20 bosons in a tilted double well with repulsion: bounds from sums of squares

20 bosons share two modes, with hopping 2.5, energy offset 2 and on-site interaction U = 1. S_z is half the population difference, and a constant is dropped. On the 21 states of S = 10, with [S_x, S_y] = iS_z,
H = S_z² − 5 S_x + 2 S_z.
Bound the lowest eigenvalue E.

Bounds are rounded outwards (lower ones down, upper ones up). Gaps and percentages come from the printed numbers, unless stated otherwise.

A coherent state along the unit vector n has ⟨S_x²⟩ = 95 n_x² + 5, so ⟨H⟩ = 95 n_z² − 50 n_x + 20 n_z + 5. At n = (√0.9936, 0, −0.08), E ≤ −45.83. At the unrounded minimum the curvatures of ⟨H⟩/S are 5.017 and 23.89, so harmonic fluctuations would lower its −45.833 by (√23.89 − √5.017)²/4, to −47.586 (uncertified). With m the projection on the unrounded best n, the states m = 9 and 8 lie 14.5 and 27.9 above m = 10, and |⟨10|H|8⟩| ≈ 6.84. Mixing m ≥ 8 gives E ≤ −47.421, m ≥ 6 gives E ≤ −47.667, m ≥ 2 gives E ≤ −47.708 and m ≥ −6 gives E ≤ −47.709.

Berezin–Lieb. H is an integral over coherent-state projectors, which resolve the identity, of a function found by S_x → 11 n_x and S_x² → 11·11.5 n_x² − 5.5. So E is at least that function's minimum on the sphere. The function is 126.5 n_z² − 55 n_x + 22 n_z − 5.5. Adding 27.83 (n² − 1) and completing squares, E ≥ −5.5 − 27.83 − 27.5²/27.83 − 11²/154.33 ≥ −61.29.

Real squares. Adding 0.24 times the Casimir S_x² + S_y² + S_z² = 110 gives H + 26.4 = 0.24 S_x² + 0.24 S_y² + 1.24 S_z² − 5 S_x + 2 S_z. Completing each square, E ≥ −26.4 − 2.5²/0.24 − 1²/1.24 ≥ −53.25. Equality would need the sharp values S_x ≈ 10.4, S_y = 0 and S_z ≈ −0.806, against ΔS_y ΔS_z ≥ |⟨S_x⟩|/2 ≈ 5.2.

Complex squares are positive too, and bring in the commutators:
A = 0.229 S_x − 0.01 iS_y − 2.235, A†A = 0.052441 S_x² + 0.0001 S_y² − 1.02363 S_x + 0.00229 S_z + 4.995225,
B = 1.229 S_z − 0.53 iS_y + 0.995, B†B = 0.2809 S_y² + 1.510441 S_z² − 0.65137 S_x + 2.44571 S_z + 0.990025.
With 0.229 times the Casimir,
H + 25.19 = 0.229 S_x² + 0.229 S_y² + 1.229 S_z² − 5 S_x + 2 S_z = A†A/0.229 + B†B/1.229 + r S_y² − 2.235²/0.229 − 0.995²/1.229,
where r = 0.229 − 0.01²/0.229 − 0.53²/1.229 ≈ 3.5×10⁻⁶ > 0. So E ≥ −25.19 − 2.235²/0.229 − 0.995²/1.229 ≥ −47.809.

Diagonalization gives E ≤ −47.70946, which is about 1.88 below the best coherent state's −45.833. Gaps are shares of that 1.88. The ground state's unrounded moments give ⟨A†A/0.229⟩ ≈ 0.091, ⟨B†B/1.229⟩ ≈ 0.0086 and ⟨r S_y²⟩ ≈ 3.8×10⁻⁵. The harmonic estimate is too high by 6.6%. The best sums of squares of polynomials of degree d in the spin give these bounds, beside the (uncertified) moments of their dual solutions. Each row has its own certificate, which isn't printed, so d = 1 can beat the rounded squares above.
d | operators | E ≥ | gap | ⟨S_x²⟩ | ⟨S_y²⟩ | ⟨S_z²⟩ | ⟨S_x⟩ | ⟨S_z⟩ | time
1 | 4 | −47.80834 | 5.3% | 95.87 | 11.36 | 2.77 | 9.79 | −0.81 | 30 ms
2 | 9 | −47.70950 | 0.0021% | 96.34 | 10.78 | 2.88 | 9.79 | −0.81 | 60 ms
exact | – | −47.70947 | – | 96.34 | 10.78 | 2.88 | 9.79 | −0.81 | –

For other spins, with the linear terms multiplied by S/10, the energy, that scale and each method's gap are below. The row S = 10 uses the figures above, and the others unrounded ones.
S | E ≤ | scale | Berezin–Lieb | real squares | d = 1 | d = 2
5/2 | −2.39 | 0.460 | 822% | 295% | 21% | 0.22%
5 | −11.14 | 0.932 | 756% | 295% | 11% | 0.012%
10 | −47.70 | 1.88 | 722% | 295% | 5.3% | 0.0021%
20 | −197.03 | 3.77 | 708% | 295% | 2.6% | ≤0.01%
40 | −800.46 | 7.54 | 700% | 296% | 1.3% | ≤0.01%